Six quantum particles joined as a network of 7 bonds: bounds from springs

Six distinguishable particles of mass 1, except that numbers 1 and 4 have mass 2, move in the two-dimensional continuum at zero total momentum. They are bonded along 12, 25, 26, 34, 35, 36, 56, and H = Σpᵢ²/2mᵢ + Σ_bonds v(r), with ħ = 1. Bound the ground-state energy E for v = ln r and v = r.

Bounds are rounded outwards (lower ones down, upper ones up), and the constants in their formulas in the safe direction; error margins can move even an exact value by one in its last digit. Percentages come from the printed numbers.

If the kinetic energy is at least Σap², with each p conjugate to its bond, then E is at least the sum of the lowest levels e(a) of ap² + v. The naive split divides each particle's 1/2m equally among its bonds. Any springs kr²/2 on the bonds give a split that wastes nothing: if their ground state has ⟨r²⟩ = D on a bond, then a = kD²/2 and p = Σₗ⟨rₗ·r⟩pₗ/⟨r²⟩ (optimized Hall–Post). In the tables D, a and e are rounded down in turn, and sums count each bond of a row. For k = 1 the normal modes' z = ω² solve (z − 4)(2z² − 7z + 2)(2z² − 11z + 8) = 0, and are 0.314, 0.863, 3.19, 4, 4.64, so Σω = ΣD ≈ 7.43.
bonds | naive a | D | a
12, 34 | 1/4 + 1/6 = 5/12 | 1.100776 | 0.605853
25, 26, 35, 36 | 1/6 + 1/6 = 1/3 | 1.056465 | 0.558059
56 | 1/6 + 1/6 = 1/3 | 0.999999 | 0.499999

For v = ln r, scaling gives e(a) ≥ 0.526508 + (ln a)/2. The best springs obey k ∝ 1/D, solved by iteration (0.05 s) and rounded.
bond | naive e | e at k = 1 | tuned k | D | a | e
12 (×2) | 0.0887 | 0.27594 | 0.86 | 1.18226 | 0.60102 | 0.27194
25 (×4) | −0.0228 | 0.23486 | 0.93 | 1.09299 | 0.55550 | 0.23256
56 | −0.0228 | 0.17993 | 1 | 1.01797 | 0.51813 | 0.19774
Summing over bonds gives E ≥ 0.0634 (naive), 1.67125 (k = 1) and 1.67186 (tuned k). Parabolas α + 0.967 kr²/2 that touch v lie above it, so envelope theory gives Σα + Σω ≤ −3.0865 + 7.1174 × √0.967, and E ≤ 3.9125. A Gaussian with variances sD has ⟨H⟩ ≤ 1.7794/s + 3.5 ln s + 0.75994, so E ≤ 1.8923 at s = 0.508. Write it as exp(−ρ²/4s). Any function of this hyperradius ρ sees at most −0.71176∇² + 7 ln ρ − 6.9374 in 10 dimensions, the operator that reproduces those terms, so E ≤ 1.8359. A sum of 50 Gaussians reaches 1.7458 (13 s).
Thus 1.67186 ≤ E ≤ 1.7458. Relative to ⟨T⟩ = 3.5, the three splits fall short by 48%, 2.1% and 2.1%, and the envelope misses by 62%. Tuning the springs closes under 1% of the gap left at k = 1.

For v = r, scaling gives e(a) ≥ 1.73721 a^(1/3). The best springs obey k ∝ 1/√D, solved by iteration (0.05 s) and rounded.
bond | naive e | e at k = 1 | tuned k | D | a | e
12 (×2) | 1.297 | 1.469968 | 0.94 | 1.133551 | 0.603920 | 1.468403
25 (×4) | 1.204 | 1.430251 | 0.97 | 1.071623 | 0.556962 | 1.429313
56 | 1.204 | 1.378823 | 1 | 1.007585 | 0.507613 | 1.385787
Summing over bonds gives E ≥ 8.614 (naive), 10.039763 (k = 1) and 10.039845 (tuned k). Parabolas α + 0.996 kr²/2 that touch v lie above it, so envelope theory gives Σα + Σω ≤ 3.641 + 7.297 × √0.996, and E ≤ 10.924. A Gaussian with variances sD has ⟨H⟩ ≤ 1.8242/s + 9.1166 √s, so E ≤ 10.078 at s = 0.543. Functions of its hyperradius see at most −0.72968∇² + 2.9558 ρ in 10 dimensions, so E ≤ 10.067. A sum of 50 Gaussians reaches 10.052 (14 s).
Thus 10.039845 ≤ E ≤ 10.052. Relative to the best upper bound, the three splits fall short by 14%, 0.12% and 0.12%, and the envelope misses by 8.7%. Tuning the springs closes under 1% of the gap left at k = 1.